Umbrella motion of chloroarsine

Let x measure the pyramidal distortion at As in chloroarsine (SMILES Cl[AsH2]), as mass-weighted distance from planarity along a relaxed path, in units of 1.8 √u Å. In cm⁻¹, on the whole line,

H = −5.2 d²/dx² + V, V = −38540x² + 19950x⁴.

V was fitted to CCSD(T)/def2-TZVPP energies for |x| ≤ 1.1 (rms error 900 cm⁻¹); the rounded numbers define H. Bound the lowest even and odd levels, E₀ and E₁, and their difference δ. All claims are about this model, not about experiment.

Bounds, including derived ones and any figure marked "at most", are rounded outwards (lower ones down, upper ones up). Ratios and the percentage come from the printed numbers.

V has minima of −18613.2 at x = ±0.983, with harmonic quantum 1266. A tangent to V as a function of x² is an oscillator that lies under it:

V ≈ −18614.5 + 1.405x² + 19950(x² − 0.96595)².

Dropping the last term gives E₀ ≥ −18612, from −18614.5 + √(5.2·1.405). That falls short of the best upper bound below by 99.8% of the zero-point energy, 630.4. The tangent at x² = 0.96623 gives E₁ ≥ −18602, from −18625.3 + 3√(5.2·12.577).

Bazley and Fox keep part of what was dropped: R² ≥ RPR for any projector P. For that take

V = −44887.5 + 21310x² + 19950(x² − 1.5)².

Its oscillator has states |n⟩ at −44887.5 + 332.884(2n + 1), and R = x² − 1.5 has ⟨n|R|n⟩ = 0.007811(2n + 1) − 1.5 and ⟨n + 2|R|n⟩ = 0.007811√((n + 1)(n + 2)). The rest of V is 19950R². With P on the first N states of a given parity, only finitely many levels move. For N = 1, R|0⟩ = −1.492|0⟩ + 0.01105|2⟩, so the even block is

[−133, −329; −329, −43221],

with lowest eigenvalue at least −43224; the first unmoved even level is −41890. The smaller of the two bounds E₀, and is still below the tangent bound. Upper ends in the table are Ritz values in the same N + 1 states.

The width, and δ, are taken from the bounds on E₀ and E₁ before rounding.

N | E₀ | width of E₀ | δ | time
1 | [−43224, −1074] | 42000 | ≤ 42000 | 8 ms
14 | [−25976, −16440] | 9500 | ≤ 9300 | 30 ms
28 | [−17982.79575, −17982.79567] | 7.0×10⁻⁵ | ≤ 5.7×10⁻⁵ | 50 ms
42 | [−17982.79570, −17982.79569] | 6.9×10⁻¹⁵ | ≤ 6.1×10⁻¹⁵ | 80 ms
56 | [−17982.79570, −17982.79569] | 6.9×10⁻²⁵ | ≤ 6.1×10⁻²⁵ | 100 ms
70 | [−17982.79570, −17982.79569] | 2.6×10⁻³⁴ | [2.73461×10⁻³⁰, 2.73493×10⁻³⁰] | 200 ms
84 | [−17982.79570, −17982.79569] | 2.0×10⁻³⁸ | [2.73469×10⁻³⁰, 2.73470×10⁻³⁰] | 300 ms

The two brackets separate at N = 70. At N = 14 the lower bound on E₀ is off by at most 8000 and the upper one by at most 1600. The last row also gives E₂ in [−16733.104, −16733.103] and E₃ in [−16733.104, −16733.103]. Since E₀ < V(0) = 0, the ground state of chloroarsine dips at planarity; the higher eigenvalues of the last row's matrices show that exactly 36 levels lie below the barrier. The splitting is 8.1983×10⁻²⁰ to 8.1985×10⁻²⁰ Hz. The semiclassical estimate 1266·exp(−74.123)/√(eπ) = 2.79×10⁻³⁰, with the barrier integral at the harmonic level, is 1.02 times δ.

With the same V and other masses, and R chosen afresh for each:

change | kinetic coefficient | N | E₀ | δ | lower end/2.73469×10⁻³⁰
D for H throughout | 2.79 | 119 | [−18150.9, −18150.8] | [8.6269×10⁻⁴³, 8.6270×10⁻⁴³] | 3.15×10⁻¹³
T for H throughout | 1.96 | 152 | [−18225.6, −18225.5] | [8.3662×10⁻⁵², 8.3663×10⁻⁵²] | 3.06×10⁻²²

Gaps and ratios use the printed bounds unless stated. Intermediate decimals and uncertified values are each rounded from full precision. The final bounds are the row N = 84, and the worked block is the row N = 1.